Heisenberg network of five spins with a staggered mode

With Pauli matrices X, Y, Z, and no cut-off on the quanta, whose energy is the unit,
H = h + a†a + gV(a + a†), g = 0.4,
h = 0.5(X₁X₂ + Y₁Y₂ + Z₁Z₂ + X₂X₃ + Y₂Y₃ + Z₂Z₃ + X₂X₄ + Y₂Y₄ + Z₂Z₄ + X₂X₅ + Y₂Y₅ + Z₂Z₅ + X₃X₄ + Y₃Y₄ + Z₃Z₄ + X₃X₅ + Y₃Y₅ + Z₃Z₅ + X₄X₅ + Y₄Y₅ + Z₄Z₅),
V = Z₁ − Z₂ + Z₃ + Z₄ + Z₅.
Enclose the lowest energy E.

Bounds, which may include a small safety margin, are rounded outwards (lower ones down, upper ones up). Gaps come from the printed numbers.

h has the lowest level −3.500. With |A|² = A†A, dropping |a + gV|² leaves h − 0.16V² ≥ −5.042, where
V² = 5 − 2(Z₁Z₂ − Z₁Z₃ − Z₁Z₄ − Z₁Z₅ + Z₂Z₃ + Z₂Z₄ + Z₂Z₅ − Z₃Z₄ − Z₃Z₅ − Z₄Z₅).
The bound ignores the commutators
C = [h, V] = 2i(X₁Y₂ − Y₁X₂ − X₂Y₃ + Y₂X₃ − X₂Y₄ + Y₂X₄ − X₂Y₅ + Y₂X₅),
D = [V, C] = −8(X₁X₂ + Y₁Y₂ + X₂X₃ + Y₂Y₃ + X₂X₄ + Y₂Y₄ + X₂X₅ + Y₂Y₅),
C†C = 32 − 8(Z₁Z₂ − X₁X₃ − Y₁Y₃ − X₁X₄ − Y₁Y₄ − X₁X₅ − Y₁Y₅ + Z₂Z₃ + Z₂Z₄ + Z₂Z₅ − X₃X₄ − Y₃Y₄ − X₃X₅ − Y₃Y₅ − X₄X₅ − Y₄Y₅).

Eigenstates have ⟨[H, Va]⟩ = ⟨(C − V)a − gV²⟩ = 0. Adding cg times this and its adjoint turns the square into |a + g(1 − c)V − gcC|², and leaves h − g²[(1 + c²)V² − c(1 − c)D + c²C†C]. Its lowest level, a lower bound on E for any c, is at least −4.998 at c = 0.02, −4.982 at 0.03, −4.960 at 0.05, −4.972 at 0.1 and −5.074 at 0.15 (near the best of eleven values tried, 20 ms in all). For c = 0.05 the operator is
h − 0.1604V² + 0.0076D − 0.0004C†C = −0.8148 + 0.4392(X₁X₂ + Y₁Y₂ + X₂X₃ + Y₂Y₃ + X₂X₄ + Y₂Y₄ + X₂X₅ + Y₂Y₅) + 0.824(Z₁Z₂ + Z₂Z₃ + Z₂Z₄ + Z₂Z₅) − 0.0032(X₁X₃ + Y₁Y₃ + X₁X₄ + Y₁Y₄ + X₁X₅ + Y₁Y₅) − 0.3208(Z₁Z₃ + Z₁Z₄ + Z₁Z₅) + 0.4968(X₃X₄ + Y₃Y₄ + X₃X₅ + Y₃Y₅ + X₄X₅ + Y₄Y₅) + 0.1792(Z₃Z₄ + Z₃Z₅ + Z₄Z₅).

The adiabatic bound works with the coordinate q = (a + a†)/2 instead. The zero-point energy of an oscillator of frequency κ gives a†a ≥ (1 − κ²)q² − (1 − κ)/2, and what is left can be minimized at each q. The lowest level of h + 0.8qV is concave in q, so it lies above its chords, and its slope is at most 4 in size. At q = 0, ±0.4, …, ±2.4 it is at least −3.501, −4.137, −4.914, −5.842, −7.366, −8.908, −10.463. With κ = 0.05 the worst piece is −1.198 − 3.855q + 0.9975q² − 0.475, at q ≈ 1.932, so E ≥ −5.398. A finer and wider grid gives −5.397 at κ = 0.05, and a coherent state at q = 1.9 gives E ≤ −4.911.

Ritz gives −3.972 with 1 quantum, −4.200 with 2, −4.394 with 4, −4.875 with 8 and −4.9219719 with 16. From below, E ≥ x if every 32×32 pivot Fₙ = h + n − x − (n + 1)g²VFₙ₊₁⁻¹V is positive, where a completed square shows Fₙ ≥ n/2 for large n. With that and Ritz at 29 quanta, E is in [−4.9219780, −4.9219779] (90 ms). Relative to the shift from h's level (≈ 1.42) the gaps are 8.5% (square), 2.7% (commutator) and 33% (adiabatic).

uncertified means | h | V² | D | C†C
lowest level at c = 0 | −1.30 | 23.36 | 16.15 | 64.00
at c = 0.05 | −1.25 | 23.68 | 14.61 | 64.00
Ritz state, with ⟨a†a⟩ ≈ 3.7 | −1.18 | 23.93 | 13.03 | 64.00

As g varies, with the lower bounds on the left:
g | square | commutator (c) | adiabatic (κ) | E | coherent state
0.1 | −3.564 | −3.546 (0.2) | −3.689 (0.8) | [−3.538, −3.537] | −3.529
0.2 | −3.761 | −3.692 (0.15) | −3.934 (0.6) | [−3.665, −3.664] | −3.634
0.3 | −4.106 | −3.970 (0.15) | −4.278 (0.35) | [−3.923, −3.922] | −3.877
0.4 | −5.042 | −4.960 (0.05) | −5.397 (0.05) | [−4.922, −4.921] | −4.911
0.6 | −9.835 | −9.759 (0.05) | −10.226 (0.05) | [−9.733, −9.732] | −9.726
0.8 | −16.716 | −16.658 (0.03) | −17.140 (0) | [−16.642, −16.641] | −16.639